Bound states of a network with four attractive vertices and four leads

The wires are AB, AC, BE, BG, CD, DH, EF, EH, FG of length 1. Half-infinite leads start at A, C, D and E. A continuous ψ has the energy ∫ψ′² + Σαψ(vertex)², with α = −2 at C, F, G and H; α = 0 at A and D; α = 2 at B and E. Count the levels λ = −κ² below the continuum, and bound them.

Bounds on λ and κ are rounded outwards (lower ones down, upper ones up), and for the supersolution κ coth κℓ is rounded down and κ/sinh κℓ up. Percentages and factors come from the printed bounds, and are rounded up.

For given vertex values, named after the vertices, the least energy is approached with ψ linear on the wires and nearly constant on the leads:

2A² + 5B² + 2D² + 5E² − 2AB − 2AC − 2BE − 2BG − 2CD − 2DH − 2EF − 2EH − 2FG
= 2(A − B/2 − C/2)² − (1/2)(C + B + 2D)² + 4(D + B/4 − H/4)² − (1/4)(H − B + 4E)² + 5(B − 2E/5 − G/5)² + (41/5)(E − 5F/41 − 2G/41)² − (5/41)(F + 43G/5)² + (44/5)G².

With three negative squares, there are exactly three negative levels.

Cutting every wire at its midpoint lowers all levels, and forcing ψ = 0 at a vertex's neighbours raises the lowest. Either way, each attractive vertex is left at the centre of a star, whose κ solves one equation.

vertex | cut star | pinned star
C | κ[1 + 2 tanh(κ/2)] = 2, κ ≤ 1.028 | unbound: Σ1/ℓ = 2 ≥ 2
F, G, H | κ[2 tanh(κ/2)] = 2, κ ≤ 1.544 | unbound: Σ1/ℓ = 2 ≥ 2

So λ₁ ≥ −2.39. No pinned star binds, though the network does.

For given vertex values, the least energy plus κ²∫ψ² is a quadratic form. Its matrix Q has the diagonal α + κ×(leads) + Σκ coth κℓ and the off-diagonals −κ/sinh κℓ. At κ = 1.23, (κ coth κℓ, κ/sinh κℓ) is (1.459, 0.787) for ℓ = 1. Rounded down and applied to (1, 3, 1, 1, 3, 20, 20, 4), Q gives

A: 4.148×1 − 0.787×(3 + 1) = 1
B: 6.377×3 − 0.787×(1 + 3 + 20) = 0.243
C: 2.148×1 − 0.787×(1 + 1) = 0.574
D: 4.148×1 − 0.787×(1 + 4) = 0.213
E: 7.607×3 − 0.787×(3 + 20 + 4) = 1.572
F: 0.918×20 − 0.787×(3 + 20) = 0.259
G: 0.918×20 − 0.787×(3 + 20) = 0.259
H: 0.918×4 − 0.787×(1 + 3) = 0.524

Such a positive vector with no negative row (a supersolution) makes Q positive semidefinite, so λ₁ ≥ −1.5129. In general Q has one negative pivot for each level below −κ². Take the pivots from A to H.

At κ = 1.217 they are 4.12, 6.20, 1.96, 3.80, 7.47, 0.818, 0.016, 0.098, and at 1.216 the negative one is H's −0.058, so −1.4811 ≤ λ₁ ≤ −1.4786.
At κ = 0.828 they are 3.27, 5.41, 1.01, 2.47, 6.33, 0.311, −2.41, 0.0016, and at 0.827 the negative ones are G's −2.4 and H's −0.00023, so −0.6856 ≤ λ₂ ≤ −0.6839.
At κ = 0.382 they are 2.48, 4.76, 0.063, −12.7, 5.35, −0.082, 12.3, 0.0027, and at 0.381 the negative ones are D's −13, F's −0.082 and H's −0.00063, so −0.14593 ≤ λ₃ ≤ −0.14516.

Against those upper bounds, κ² of the deepest cut stars overstates the binding energies by at most 62%, a factor of 3.5 and a factor of 17, and the supersolution, with κ set just above the numerical ground state's, overstates the first by at most 2.4%.

With R the inverse of the zero-energy form's matrix, changing one α by −1/Rᵥᵥ makes that form singular, and a level passes through zero.

vertex | α | Rᵥᵥ | the count becomes
A | 0 | 5/44 | 4 for α < −44/5
B | 2 | 9/44 | 4 for α < −26/9 ≈ −2.89
C | −2 | −63/44 | 2 for α ≥ −82/63 ≈ −1.30
D | 0 | 5/44 | 4 for α < −44/5
E | 2 | 5/44 | 4 for α < −34/5
F | −2 | 9/44 | 4 for α < −62/9 ≈ −6.89
G | −2 | 5/44 | 4 for α < −54/5
H | −2 | −95/44 | 2 for α ≥ −146/95 ≈ −1.54